A Landau-level droplet of seven spin-polarized fermions at L = 25 with Coulomb repulsion: bounds from smaller clusters

Seven spin-polarized fermions in the plane are restricted to one Landau level, with orbitals of angular momentum 0, 1, 2, … and total angular momentum L = 25, which leaves 5 states. A pair of relative angular momentum m (odd) has the energy V_m = (2m − 1)!!/(2m)!!, which is 1/r in the lowest level, scaled. Bound the least interaction energy E.

Bounds are rounded outwards (lower ones down, upper ones up), the certificate's constant down, and the first term of each S(x) up. Gaps come from the printed numbers.

The energy is Σ V_m n_m, where n_m ≥ 0 is the mean number of pairs with that m, so conditions on the n_m bound it from below. The m of the 21 pairs sum to 7/2 times the part of L that isn't in the centre of mass, so Σ m n_m ≤ 7·25/2 = 87.5, a mean m ≤ 25/6. The optimum, on the convex hull of V_m, is n₃ = 8.75 and n₅ = 12.25, with V₃ = 5/16 and V₅ = 63/256, so E ≥ 8.75·(5/16) + 12.25·(63/256) → 5.74.

The guiding-centre structure factor at wave number √x is a mean square. Averaged over directions, that says S(x) = 3.5 exp(x/2) + Σ n_m L_m(x) ≥ 0, with Laguerre's L_m. With the first term rounded up, that optimum has S(0.8) ≈ 5.23 + 8.75·(−0.525) + 12.25·(−0.571) ≈ −6.4. Imposing it at 19 points up to x = 5 gives 6.64, at n₁ ≈ 4.29, n₃ ≈ 10.87, n₇ ≈ 0.979 and n₉ ≈ 4.86 (rounded afterwards). The rounded certificate is V_m ≥ 0.5121 − 0.0373 m + 0.124 L_m(0.8) + 0.0339 L_m(1) for m = 1, 3, …, 25, so E ≥ 21·0.5121 − 0.0373·87.5 − 0.124·5.23 − 0.0339·5.78 ≥ 6.64.

Clusters give another bound. Let e_k(M) be the least energy of k particles with angular momentum M. Any k of the seven have the same energy per pair as the whole, and a mean internal M ≤ 25(k − 1)/6, so the lower convex hull of e_k over all M ≤ 25 bounds that energy. Only M near the mean are listed, but the hull also takes in the others, bounded by diagonalization or by the hull for k − 1.
k = 3, mean M ≤ 25/3: for M = 4 to 13, e₃ ≥ 1.3593, 1.1916, 1.0056, 1.0056, 0.9651, 0.8085, 0.8085, 0.7785, 0.6986, 0.6986. The one internal state at M = 6 has (9 V₁ + 30 V₃ + 9 V₅)/16. The hull rests on M = 6 and 9, so E ≥ (21/3)·[(2/9)·1.0056 + (7/9)·0.8085] ≥ 5.96.
k = 4, mean M ≤ 25/2: for M = 8 to 17, e₄ ≥ 2.361, 2.1831, 2.0142, 2.0142, 1.9015, 1.8523, 1.6933, 1.6933, 1.6519, 1.6131. The hull rests on M = 10 and 14, so E ≥ (21/6)·[(3/8)·2.0142 + (5/8)·1.6933] ≥ 6.34.
k = 5, mean M ≤ 50/3: for M = 12 to 21, e₅ ≥ 3.7823, 3.613, 3.4474, 3.2933, 3.2933, 3.1941, 3.0363, 3.0052, 2.8624, 2.8624. The hull rests on M = 15 and 20, so E ≥ (21/10)·[(2/3)·3.2933 + (1/3)·2.8624] ≥ 6.61.
k = 6, mean M ≤ 125/6: for M = 16 to 25, e₆ ≥ 5.5596, 5.4295, 5.2683, 5.1066, 4.9551, 4.8118, 4.8118, 4.6893, 4.576, 4.4249. The hull rests on M = 15 and 21, so E ≥ (21/15)·[(1/36)·5.5596 + (35/36)·4.8118] ≥ 6.76.

From above, the best single configuration, in the orbitals 0, 1, 2, 4, 5, 6, 7, has n₁, n₃, …, n₁₅ ≈ 7.34, 4.99, 3.52, 2.32, 1.32, 1.10, 0.42, 0 and, from all its unrounded n_m, E ≤ 7.08. Diagonalization gives 6.96, 4.97, 3.78, 2.58, 1.29, 0.80, 0.49, 0.12 and E ≤ 6.98.
bound | largest matrix | E ≥ | gap/6.98 | time
pairs | 1 | 5.74 | 18% | –
pairs and S(x) | 1 | 6.64 | 4.9% | 5 ms
k = 3 | 14 | 5.96 | 15% | 10 ms
k = 4 | 27 | 6.34 | 9.2% | 10 ms
k = 5 | 84 | 6.61 | 5.3% | 30 ms
k = 6 | 35 | 6.76 | 3.2% | 10 ms

For L = 22 to 27, the best of these methods, rerun at each L, put E in [7.20, 7.41], [7.05, 7.29], [6.91, 7.13], [6.76, 6.98], [6.64, 6.83], [6.53, 6.69].